He₂³⁺ at a bond length of 1 in a spheroidal cavity and in an electric field: a moment bootstrap for the energy, and which identities to add

An electron moves around two fixed nuclei on the z axis: A, of charge 2, at z = −0.5, and B, of charge 2, at z = 0.5. Its distances are a from A and b from B. An electric field of 2.5 is parallel to z. A hard wall confines it to a + b ≤ 4. E is the ground-state energy. In atomic units, without the constant Coulomb energy between A and B,
  H = −∇²/2 + V, with V = −2/a − 2/b + 5z/2.
A large variational calculation gives E ≈ −5.11727 (computed). The task is to prove a lower bound without a basis set.

Use the prolate spheroidal coordinates λ = a + b and μ = a − b, and let p = λ² − μ², so that 1 ≤ λ ≤ 4, −1 ≤ μ ≤ 1 and V = 5λμ/4 − 8λ/p. The lowest state is unique and has no nodes, so it is a function of λ and μ. With Δ = ∇²,
  |∇λ|² = 4(λ² − 1)/p, |∇μ|² = 4(1 − μ²)/p, ∇λ·∇μ = 0, Δλ = 8λ/p, Δμ = −8μ/p.

Let ψ be the lowest state, ⟨X⟩ the mean of X with weight |ψ|², and g = ∇ ln ψ. For any function f, ⟨f(H − E)⟩ = 0, which after integrating by parts reads
  ⟨f|g|²/2 + f(V − E) − Δf/4⟩ = 0.
For any vector field Y, integrating by parts gives
  ⟨Y·g + div Y/2⟩ = 0,
where div(h∇v) = ∇h·∇v + hΔv. Here Y and ∇f must stay bounded near the charges, have no jumps, and grow at most like a power, so that no boundary term is left. The bootstrap keeps a few of these identities, forgets that they come from a wave function, and allows any probability distribution of the configuration and of g that satisfies them. The bound is the lowest energy of any allowed distribution. An identity that this distribution already satisfies can't improve it alone. One that it violates may not either, if other distributions tie with it. To prove a bound, add the identities with multipliers, so that f and Y become sums. Completing the square in g gives
  ⟨f(V − E) − Δf/4 + div Y/2 − |Y|²/(2f)⟩ ≤ 0, provided that f ≥ 0.
So if the function in these brackets is nowhere negative with E₀ in place of E, then (E − E₀)⟨f⟩ ≥ 0, and E ≥ E₀. “Proved” means that this was verified rigorously for all configurations by Bernstein subdivision. Proved bounds are rounded down, and the gaps and their percentages come from the bounds and E as printed. Limits are for ε → 0⁺, and a vanishing probability can still add to a mean that is large there. The distributions are rounded, so they meet even the kept identities only to within about 3% of their terms.

Each round scans a list of 28 simple identities for single additions, taking each f with its matching Y. It also looks for groups, by adding all the identities up to some degree and, if they gain, dropping the least useful in turn. It sets aside additions that gain too little, are numerically doubtful, or would bring more than 6 new identities or 17 in all. Of the rest it keeps the one with the largest estimate of ln(old gap/new gap)/(n + 1), even if another has a better bound. Here n is the number of identities added, and the gap is to the computed E. Any other additions shown are picked afterwards, and only if their bounds are worse and don't nearly tie. The tests on the distributions also come afterwards, and play no part in the choice.

Start with (1) and (2):
  (1) f = 1: ⟨|g|²⟩/2 + 5⟨λμ⟩/4 − 8⟨λ/p⟩ − E = 0.
  (2) Y = ∇λ: ⟨∇λ·g⟩ + 4⟨λ/p⟩ = 0.
With f = 1 and Y = 2∇λ, E ≥ −13 is proved, which leaves a gap of 7.9 to the computed E.
The allowed distribution with the lowest energy is about this one (computed), which no wave function has:
  probability 1 at λ = 4, μ = −1 (at the wall, on the axis, 1.5 from A), with g = −2∇λ
  probability 3.5ε at λ = 1 + ε, μ = 1 (at B), with g = −2∇λ

Round 1. Some of the candidate identities, tested on this distribution with E = −13:
  (3) Y = μ∇λ: ⟨μ∇λ·g⟩ + 4⟨λμ/p⟩ = 0.
    Here the left side is 8.00 + 5.93 ≈ 13.93.
  (4) Y = λμ∇μ: ⟨λμ∇μ·g⟩ + 2⟨λ/p⟩ − 6⟨λμ²/p⟩ = 0.
    Here the left side is 0 + 4.0 − 12.1 ≈ −8.1.
  (5) Y = ∇μ: ⟨∇μ·g⟩ − 4⟨μ/p⟩ = 0.
    Here the left side is 0 − 6.73 ≈ −6.73.
  (6) Y = λ∇μ: ⟨λ∇μ·g⟩ − 4⟨λμ/p⟩ = 0.
    Here the left side is 0 − 5.93 ≈ −5.93.
  (7) Y = μ∇μ: ⟨μ∇μ·g⟩ + 2⟨1/p⟩ − 6⟨μ²/p⟩ = 0.
    Here the left side is 0 + 3.6 − 10.9 ≈ −7.3.
Adding identities to those kept so far would give (computed):
  (3): no gain (meaning under about 1% of what is left to gain)
  (4): E ≥ −7.3
  (5): no gain
  (6): no gain
  (7): E ≥ −7.8
Keep (4). With f = 1 and Y = 1.07∇λ − 1.1λμ∇μ, E ≥ −7.4 is proved, which leaves a gap of 2.3.
The allowed distribution with the lowest energy is about this one (computed), which no wave function has:
  probability 0.74 at λ = 4, μ = −0.88 (at the wall, 1.6 from A), with g = −1.1∇λ − 3.87∇μ
  probability 0.26 at λ = 1, μ = −0.74 (between A and B, 0.13 from A), with g = −1.07∇λ − 0.814∇μ

Round 2. Some of the candidate identities, tested on this distribution with E = −7.4:
  (3) as above.
    Here the left side is 2.82 − 2.39 ≈ 0.43.
  (6) as above.
    Here the left side is −1.53 + 2.39 ≈ 0.86.
  (8) Y = λμ²∇λ: ⟨λμ²∇λ·g⟩ + 6⟨λ²μ²/p⟩ − 2⟨μ²/p⟩ = 0.
    Here the left side is −9.94 + 5.50 − 0.70 ≈ −5.14.
  (9) f = μ: ⟨μ|g|²⟩/2 + 2⟨μ/p⟩ − 8⟨λμ/p⟩ + 5⟨λμ²⟩/4 − E⟨μ⟩ = 0.
    Here the left side is −2.10 − 0.94 + 4.77 + 3.04 − 6.24 ≈ −1.47.
Adding identities to those kept so far would give (computed):
  (3): E ≥ −7.26
  (6): E ≥ −7.25
  (8): E ≥ −6.53
  (3) and (9): E ≥ −6.89
Keep (8). With f = 1 and Y = (1.36 − 0.3λμ²)∇λ − λμ∇μ, E ≥ −6.55 is proved, which leaves a gap of 1.4.
The allowed distribution with the lowest energy is about this one (computed), which no wave function has:
  probability 0.949 at λ = 4, μ = −0.87 (at the wall, 1.6 from A), with g = −0.45∇λ − 3.48∇μ
  probability 0.051 at λ = 1, μ = −0.81 (between A and B, 0.095 from A), with g = −1.16∇λ − 0.81∇μ

Round 3. Some of the candidate identities, tested on this distribution with E = −6.55:
  (7) as above.
    Here the left side is 0.317 + 0.421 − 0.867 ≈ −0.129.
  (10) f = λ: ⟨λ|g|²⟩/2 − 2⟨λ/p⟩ − 8⟨λ²/p⟩ + 5⟨λ²μ⟩/4 − E⟨λ⟩ = 0.
    Here the left side is 3.0 − 0.8 − 9.2 − 16.6 + 25.2 ≈ 1.6.
  (11) Y = λ∇λ: ⟨λ∇λ·g⟩ + 6⟨λ²/p⟩ − 2⟨1/p⟩ = 0.
    Here the left side is −6.72 + 6.87 − 0.42 ≈ −0.27.
  (6) as above.
    Here the left side is −1.01 + 1.35 ≈ 0.34.
  (12) Y = μ²∇μ: ⟨μ²∇μ·g⟩ + 4⟨μ/p⟩ − 8⟨μ³/p⟩ = 0.
    Here the left side is −0.268 − 0.697 + 0.958 ≈ −0.007.
  (13) Y = λ²∇λ: ⟨λ²∇λ·g⟩ + 8⟨λ³/p⟩ − 4⟨λ/p⟩ = 0.
    Here the left side is −26.9 + 33.1 − 1.6 ≈ 4.6.
  (5) as above.
    Here the left side is −0.376 + 0.697 ≈ 0.321.
Adding identities to those kept so far would give (computed):
  (6), (7), (10), (11), (12) and (13): E ≥ −5.74
  (7): no gain
  (11): no gain
  (10) and (11): E ≥ −6.41
  (5): E ≥ −6.52
Keep (6), (7), (10), (11), (12) and (13). Leaving one of them out would give, for example (computed):
  (6), (7), (10), (11) and (13) alone: E ≥ −6.00
  (6), (7), (10), (11) and (12) alone: E ≥ −6.28
With f = 1 − 0.14λ and Y = (1.68 − 0.7λ + 0.1λ² − 0.07λμ²)∇λ + (0.37λ − 0.9μ + 0.08λμ − 0.4μ²)∇μ, E ≥ −5.77 is proved, which leaves a gap of 0.65.

Round 4. Some of the candidate identities:
  (14) Y = λ²∇μ: ⟨λ²∇μ·g⟩ − 4⟨λ²μ/p⟩ = 0.
  (15) f = μ²: ⟨μ²|g|²⟩/2 − 2⟨1/p⟩ + 6⟨μ²/p⟩ − 8⟨λμ²/p⟩ + 5⟨λμ³⟩/4 − E⟨μ²⟩ = 0.
  (16) Y = μ²∇λ: ⟨μ²∇λ·g⟩ + 4⟨λμ²/p⟩ = 0.
  (17) Y = μ³∇λ: ⟨μ³∇λ·g⟩ + 4⟨λμ³/p⟩ = 0.
Adding identities to those kept so far would give (computed):
  (14): no gain
  (15) and (16): E ≥ −5.71
  (17): E ≥ −5.60
  (5): E ≥ −5.71
Keep (17). With f = 1 − 0.16λ and Y = (1.58 − 0.68λ + 0.09λ² + 0.05λμ² + 0.3μ³)∇λ + (0.47λ − 1.06μ + 0.395λμ − 0.24μ²)∇μ, E ≥ −5.62 is proved, which leaves a gap of 0.50.
The allowed distribution with the lowest energy is about this one (computed), which no wave function has:
  probability 0.455 at λ = 1.47, μ = −0.53 (0.47 from A), with g = −0.982∇λ − 1.15∇μ
  probability 0.27 at λ = 4, μ = −1 (at the wall, on the axis, 1.5 from A), with g = −0.56∇λ − 3.11∇μ
  probability 0.14 at λ = 4, μ = −0.42 (at the wall, 1.8 from A), with g = −0.87∇λ − 4.5∇μ
  probability 0.12 at λ = 1.43, μ = −1 (on the axis, 0.22 from A), with g = −0.73∇λ − 1.2∇μ
  probability 0.008 at λ = 3.3, μ = −1 (on the axis, 1.2 from A), with g = −0.38∇λ − 2.26∇μ
  probability 0.007 at λ = 1.33, μ = 1 (on the axis, 0.17 from B), with g = −1.53∇λ + 0.19∇μ

Round 5. Some of the candidate identities, tested on this distribution with E = −5.62:
  (18) f = λμ: ⟨λμ|g|²⟩/2 + 5⟨λ²μ²⟩/4 − 8⟨λ²μ/p⟩ − E⟨λμ⟩ = 0.
    Here the left side is −2.4 + 6.7 + 6.8 − 10.4 ≈ 0.7.
  (19) Y = λμ∇λ: ⟨λμ∇λ·g⟩ + 6⟨λ²μ/p⟩ − 2⟨μ/p⟩ = 0.
    Here the left side is 4.54 − 5.11 + 0.51 ≈ −0.06.
  (20) Y = λ²μ∇λ: ⟨λ²μ∇λ·g⟩ + 8⟨λ³μ/p⟩ − 4⟨λμ/p⟩ = 0.
    Here the left side is 14.8 − 17.1 + 1.7 ≈ −0.6.
  (21) f = λ³: ⟨λ³|g|²⟩/2 + 6⟨λ/p⟩ − 12⟨λ³/p⟩ − 8⟨λ⁴/p⟩ + 5⟨λ⁴μ⟩/4 − E⟨λ³⟩ = 0.
    Here the left side is 46 + 4 − 34 − 69 − 108 + 159 ≈ −2.
  (22) Y = λ³∇λ: ⟨λ³∇λ·g⟩ + 10⟨λ⁴/p⟩ − 6⟨λ²/p⟩ = 0.
    Here the left side is −73.3 + 86.1 − 7.3 ≈ 5.5.
  (5) as above.
    Here the left side is −0.93 + 1.03 ≈ 0.10.
  (9) as above.
    Here the left side is −1.01 − 0.51 + 3.44 + 1.97 − 3.88 ≈ 0.01.
  (3) as above.
    Here the left side is 1.70 − 1.72 ≈ −0.02.
Adding identities to those kept so far would give (computed):
  (18) and (19): E ≥ −5.59
  (19), (20), (21) and (22): E ≥ −5.39
  (5): no gain
  (3) and (9): no gain
  (3): no gain
Keep (19), (20), (21) and (22). Leaving one of them out would give, for example (computed):
  (19), (20) and (22) alone: E ≥ −5.42
  (19), (20) and (21) alone: E ≥ −5.57
With f = 1 + 0.22λ − 0.016λ³ and Y = (0.853 + 1.4λ − 0.6λ² + λμ + 0.06λ³ − 0.25λ²μ − 0.045λμ² − 0.4μ³)∇λ + (0.85λ − 0.93μ + 0.1λμ − 0.5μ²)∇μ, E ≥ −5.41 is proved, which leaves a gap of 0.29.
One more round was tried, but did not end in a better proved bound.

With 15 identities, the gap is 3.7% of the first one.